Bose–Hubbard model on the tetragonal lattice at fixed chemical potential: moment bootstrap

Each site of the infinite tetragonal lattice (square layers directly above one another) holds any number of bosons, n = b†b. A site has 4 in-plane bonds and 2 interlayer bonds.
H = −Σ_in-plane (b_i†b_j + h.c.) − ½ Σ_interlayer (b_i†b_j + h.c.) + 2 Σ n_i(n_i − 1) + ½ Σ n_i.
Bound e, the lowest energy per site over all particle numbers.

Bounds and proved ranges are rounded outwards (lower ends down, upper ends up). Gaps come from the rounded bounds.

For a first lower bound, dropping (b_i − b_j)†(b_i − b_j) ≥ 0 from every bond leaves 2n(n − 1) − (9/2)n on each site. For n = 0, 1, 2, … this convex function starts 0, −9/2, −5, −3/2, 6, so e ≥ −5.

Trial states give the upper bounds −3.158 from a mean-field product with ⟨n⟩ = 1.34 and |⟨b⟩| = 1.12; −3.180 from a product of clusters of 4 sites.

The bootstrap works with the moments of a large periodic lattice's ground state, which stays a ground state when averaged over the space group, complex conjugation and the global phase. Let 1 be a neighbour of site 0 across an in-plane bond and 2 be a neighbour across an interlayer bond, and average over the choices. Then
e = ½⟨n⟩ + 2⟨b†²b²⟩ − 4⟨b₀†b₁⟩ − ⟨b₀†b₂⟩.
Minimizing this under constraints that the ground state obeys gives a lower bound. For any operators O, the matrix ⟨O†O′⟩ is positive (positivity), and ⟨[H, O]⟩ = 0 (stationarity). As no O can lower the energy, the matrix G(O, O′) = ½⟨O†[H, O′] + O′†[H, O]⟩ is positive too (stability). For example,
G(b, b) = −½⟨n⟩ − 4⟨b†²b²⟩ + 4⟨b₀†b₁⟩ + ⟨b₀†b₂⟩
G(b†, b†) = 1/2 + (17/2)⟨n⟩ + 4⟨b†²b²⟩ − 4⟨b₀†b₁⟩ − ⟨b₀†b₂⟩
G(n, n) = 4⟨b₀†b₁⟩ + ⟨b₀†b₂⟩
G(b², b²) = −5⟨b†²b²⟩ − 8⟨b†³b³⟩ + 8⟨b₀†²b₀b₁⟩ + 2⟨b₀†²b₀b₂⟩
G(b†b², b†b²) = −(9/2)⟨b†²b²⟩ − (25/2)⟨b†³b³⟩ − 4⟨b†⁴b⁴⟩ + 8⟨b₀†²b₀b₁⟩ + 2⟨b₀†²b₀b₂⟩ + 4⟨b₀†³b₀²b₁⟩ + ⟨b₀†³b₀²b₂⟩
G(b†², b†²) = 10 + 68⟨n⟩ + 53⟨b†²b²⟩ + 8⟨b†³b³⟩ − 16⟨b₀†b₁⟩ − 4⟨b₀†b₂⟩ − 8⟨b₀†²b₀b₁⟩ − 2⟨b₀†²b₀b₂⟩
G(b, b†b²) = −(9/2)⟨b†²b²⟩ − 4⟨b†³b³⟩ + 4⟨b₀†²b₀b₁⟩ + ⟨b₀†²b₀b₂⟩

The first rung is positivity for the operators 1, b₀², b₀³, and b, b† and n on site 0 and its 6 neighbours. Later rungs add stationarity and stability, which grow with the moments in use, and these groups of operators with their adjoints (not counting any that the first rung has):
hops (12 operators): b_i†b_j, n_j on bonds at site 0
far (36 operators): b within two steps
cubics (62 operators): b_i, n_i b_i, n_i b_j, b_i†b_j² on the hops' bonds
pairs (25 operators): b_i², b_i b_j there
quartics (37 operators): b_i†²b_i², b_i†²b_i b_j, n_i n_j there
integers: ⟨O†(n₀ − m)(n₀ − m − 1)O′⟩ is positive, for m = 0…3 and O of degree 2 or less
Each dual certificate is checked in interval arithmetic. Its residual is controlled by a priori bounds ⟨b†ᵏbᵏ⟩ ≤ 2.2, 2.7, 4.5, 8.3, … for k = 1, 2, …, which follow from G(bᵏ, bᵏ) ≥ 0.

Each row keeps the earlier constraints. Where there was a choice, the first column shows the gap that each candidate would leave, and the best was taken. Gaps to −3.180 are relative to the size of the best trial state's hopping energy, which is 6.30.
gap if added | added | moments | largest matrix | e ≥ | gap | seconds (other candidates excluded)
– | first rung | 15 | 8 | −5.282 | 33% | 0.02
– | stationarity and stability | 27 | 8 | −5.282 | 33% | 0.03
hops 6.2%, far 33%, cubics 9.4%, pairs 33%, quartics 27%, integers 29% | hops | 139 | 20 | −3.571 | 6.2% | 0.09
far 6.2%, cubics 3.8%, pairs 5.3%, quartics 3.7%, integers 6.2% | quartics | 325 | 57 | −3.415 | 3.7% | 0.3
far 3.7%, cubics 3.2%, pairs 3.7%, integers 3.5% | cubics | 893 | 57 | −3.383 | 3.2% | 2
far 2.2%, pairs 3.2%, integers 3.2% | far | 1251 | 57 | −3.320 | 2.2% | 5
pairs 2.2%, integers 2.2% | pairs | 1251 | 57 | −3.320 | 2.2% | 6
– | integers | 1251 | 57 | −3.319 | 2.2% | 6
The last rung has 112 stationarity equations. Its gap is 5.7% without stability, 3.8%* without quartics, 3.5% without hops, 3.5% without cubics, 3.2% without far, 2.3% without stationarity and still 2.2% without pairs or without integers. An asterisk means that the solver stalled short of the optimum, and the entry is the best that was certified with those constraints or some of them.

Some optimal moments of the first and last rungs follow. They are uncertified, and quantities at an optimum use their unrounded values. Extremizing a moment on the last rung, with the energy held below the best trial state's, proves a range for it. A dash marks a first-rung moment that isn't in e, or a range that wasn't calculated.
moment | first rung | last rung | proved range
⟨n⟩ | 1.63 | 1.36 | 1.28 to 1.43
⟨b†²b²⟩ | 1.02 | 1.20 | 1.05 to 1.33
⟨b₀†b₁⟩ | 1.63 | 1.28 | 1.19 to 1.34
⟨b₀†b₂⟩ | 1.625 | 1.268 | –
⟨n₀n₁⟩ | – | 1.751 | –
⟨b†³b³⟩ | – | 0.682 | –
At the last optimum, G(b, b†b²)² ≤ G(b, b) G(b†b², b†b²) reads 1.20² ≤ 0.924 × 3.71. The density is strictly between 1 and 2, which excludes a Mott insulator of integer filling. Maximizing e under the same constraints, with no trial state, gives e ≤ −0.111. In all, −3.319 ≤ e ≤ −3.180. Fitted to the last rung's moments, the operator A ≈ b₀ + 0.36n₀b₀ − 0.28 Σ_in-plane b_j − 0.087 Σ_interlayer b_j + 0.013n₀ Σ_in-plane b_j + 0.0019n₀ Σ_interlayer b_j − 0.038 Σ_in-plane n_j b_j + 0.0021 Σ_interlayer n_j b_j has ⟨A†A⟩ = 0.0025 before rounding, against 1.4 for its first term alone, so its square is a nearly tight constraint.

With stationarity, stability, hops, quartics and cubics added, at other chemical potentials:
coefficient of Σ n | e ≥ | trial state's e | ⟨n⟩
5/2 | −1.17 | −1.03 | 0.62 to 0.91
3/2 | −2.14 | −1.96 | 0.91 to 1.19
−1/2 | −4.90 | −4.66 | 1.47 to 1.72
−3/2 | −6.67 | −6.41 | 1.74 to 1.99